Low levels of a sum of two powers in four dimensions, bounded by tangent power laws

In the continuum in four dimensions, H = −∇² + V(r) (ħ = 1, mass ½), with V(r) = r^(2/3) − 0.2/r^(2/3). A level (n,ℓ) has n radial nodes and angular momentum ℓ. Bound (0,0), (0,1), (1,0), (1,1), (2,0), (1,2), (0,4), (2,1) and (1,3), with errors relative to each level's kinetic energy.

Bounds are rounded outwards (lower ones down, upper ones up). Errors and gaps come from the printed numbers.

Here V′ = 2(1 + 5r^(4/3))/(15r^(5/3)) is positive, and V″ = −2(1 + r^(4/3))/(9r^(8/3)). If V is a convex function of h(r), each tangent c + a h lies below V and bounds every level from below, by min–max. Concavity gives upper bounds. Any contact radius t is valid. The tables round the best t, and give the tangent's a and c, the level in the potential a h, and the bound that results. Errors are measured from the middle of the node count's intervals, in the last table.

For h = −1/r, rV″ + 2V′ = 2(1 + 25r^(4/3))/(45r^(5/3)) is positive, so V is convex in h. Then a = 2t^(1/3)/15 + 2t^(5/3)/3 and c = 5t^(2/3)/3 − 1/(15t^(2/3)). The Coulomb levels give E ≥ c − 0.25a²/N², with N = n + ℓ + 1.5. This is best where t³V′ = 2t^(4/3)/15 + 2t^(8/3)/3 equals 2N².
level | N | t | a | c | level of a h | lower | error
(0,0) | 1.5 | 1.99 | 2.2666 | 2.5947 | −0.5708 | 2.023 | 36%
(0,1) | 2.5 | 3 | 4.352468 | 3.434756 | −0.757759 | 2.676 | 23%
(1,0) | 2.5 | 3 | 4.352468 | 3.434756 | −0.757759 | 2.676 | 62%
(1,1) | 3.5 | 3.8 | 6.377 | 4.0312 | −0.8299 | 3.201 | 47%
(2,0) | 3.5 | 3.8 | 6.377 | 4.031 | −0.830 | 3.20 | 72%
(1,2) | 4.5 | 4.6 | 8.704 | 4.586 | −0.935 | 3.65 | 37%
(0,4) | 5.5 | 5.4 | 11.315 | 5.108 | −1.058 | 4.05 | 11%
(2,1) | 4.5 | 4.6 | 8.704 | 4.586 | −0.935 | 3.65 | 59%
(1,3) | 5.5 | 5.4 | 11.315 | 5.108 | −1.058 | 4.05 | 31%

For h = r², rV″ − V′ = −8(2 + 5r^(4/3))/(45r^(5/3)) is negative, so V is concave in h. Then a = (1 + 5t^(4/3))/(15t^(8/3)) and c = 2t^(2/3)/3 − 4/(15t^(2/3)). The oscillator gives E ≤ c + M√a, with M = 4n + 2ℓ + 4. This is best where t³V′ = 2t^(4/3)/15 + 2t^(8/3)/3 equals 0.5M².
level | M | t | a | c | level of a h | upper | error
(0,0) | 4 | 2.5 | 0.104032 | 1.0832 | 1.2902 | 2.374 | 20%
(0,1) | 6 | 3.4 | 0.067749 | 1.3895 | 1.5617 | 2.952 | 13%
(1,0) | 8 | 4.2 | 0.050642 | 1.6330 | 1.8003 | 3.434 | 27%
(1,1) | 10 | 5 | 0.039899 | 1.8581 | 1.9975 | 3.856 | 22%
(2,0) | 12 | 5.7 | 0.03338 | 2.044 | 2.192 | 4.24 | 29%
(1,2) | 12 | 5.7 | 0.03338 | 2.044 | 2.192 | 4.24 | 19%
(0,4) | 12 | 5.7 | 0.0333806 | 2.0437 | 2.1924 | 4.237 | 6.4%
(2,1) | 14 | 6.5 | 0.02793 | 2.245 | 2.340 | 4.59 | 26%
(1,3) | 14 | 6.5 | 0.02793 | 2.245 | 2.340 | 4.59 | 16%

For h = r, V″ = −2(1 + r^(4/3))/(9r^(8/3)) is negative, so V is concave in h. Then a = 2(1 + 5t^(4/3))/(15t^(5/3)) and c = (t^(2/3) − 1/t^(2/3))/3. By scaling, E ≤ c + ε a^(2/3), where ε is a node-count bound for −∇² + r.
level | ε | t | a | c | level of a h | upper | error
(0,0) | 2.8721 | 2.4 | 0.52893 | 0.41157 | 1.87844 | 2.291 | 7.0%
(0,1) | 3.8176 | 3.3 | 0.46601 | 0.5885 | 2.2947 | 2.884 | 4.2%
(1,0) | 4.4931 | 4 | 0.43320 | 0.7077 | 2.5724 | 3.281 | 9.5%
(1,1) | 5.263 | 4.7 | 0.408104 | 0.8165 | 2.8957 | 3.713 | 7.2%
(2,0) | 5.8672 | 5.4 | 0.3880 | 0.918 | 3.121 | 4.04 | 9.9%
(1,2) | 5.9858 | 5.5 | 0.385458 | 0.9316 | 3.1703 | 4.102 | 5.7%
(0,4) | 6.1487 | 5.7 | 0.38054 | 0.9592 | 3.2289 | 4.189 | 1.9%
(2,1) | 6.5416 | 6.1 | 0.371412 | 1.01299 | 3.38004 | 4.394 | 8.3%
(1,3) | 6.6697 | 6.2 | 0.36926 | 1.0262 | 3.4329 | 4.460 | 4.9%

A validated node count gives the true levels. They are shown with the gap between the best bounds above, the uncertified kinetic energy and mean radius, and the local power 1 + rV″/V′ there:
level | E between | envelope gap | ⟨T⟩ | ⟨r⟩ | power
(0,0) | 2.2471 and 2.2472 | 43% | 0.624 | 2.37 | 0.59
(0,1) | 2.8519 and 2.8520 | 27% | 0.761 | 3.29 | 0.61
(1,0) | 3.2008 and 3.2009 | 71% | 0.848 | 3.98 | 0.63
(1,1) | 3.6444 and 3.6445 | 54% | 0.951 | 4.76 | 0.63
(2,0) | 3.938 and 3.939 | 82% | 1.03 | 5.40 | 0.64
(1,2) | 4.0418 and 4.0419 | 43% | 1.05 | 5.51 | 0.64
(0,4) | 4.1683 and 4.1684 | 13% | 1.07 | 5.66 | 0.64
(2,1) | 4.3018 and 4.3019 | 67% | 1.11 | 6.11 | 0.64
(1,3) | 4.4045 and 4.4046 | 36% | 1.13 | 6.23 | 0.64

Of the eight steps between these levels in order of energy, the envelopes prove (0,0) < (0,1).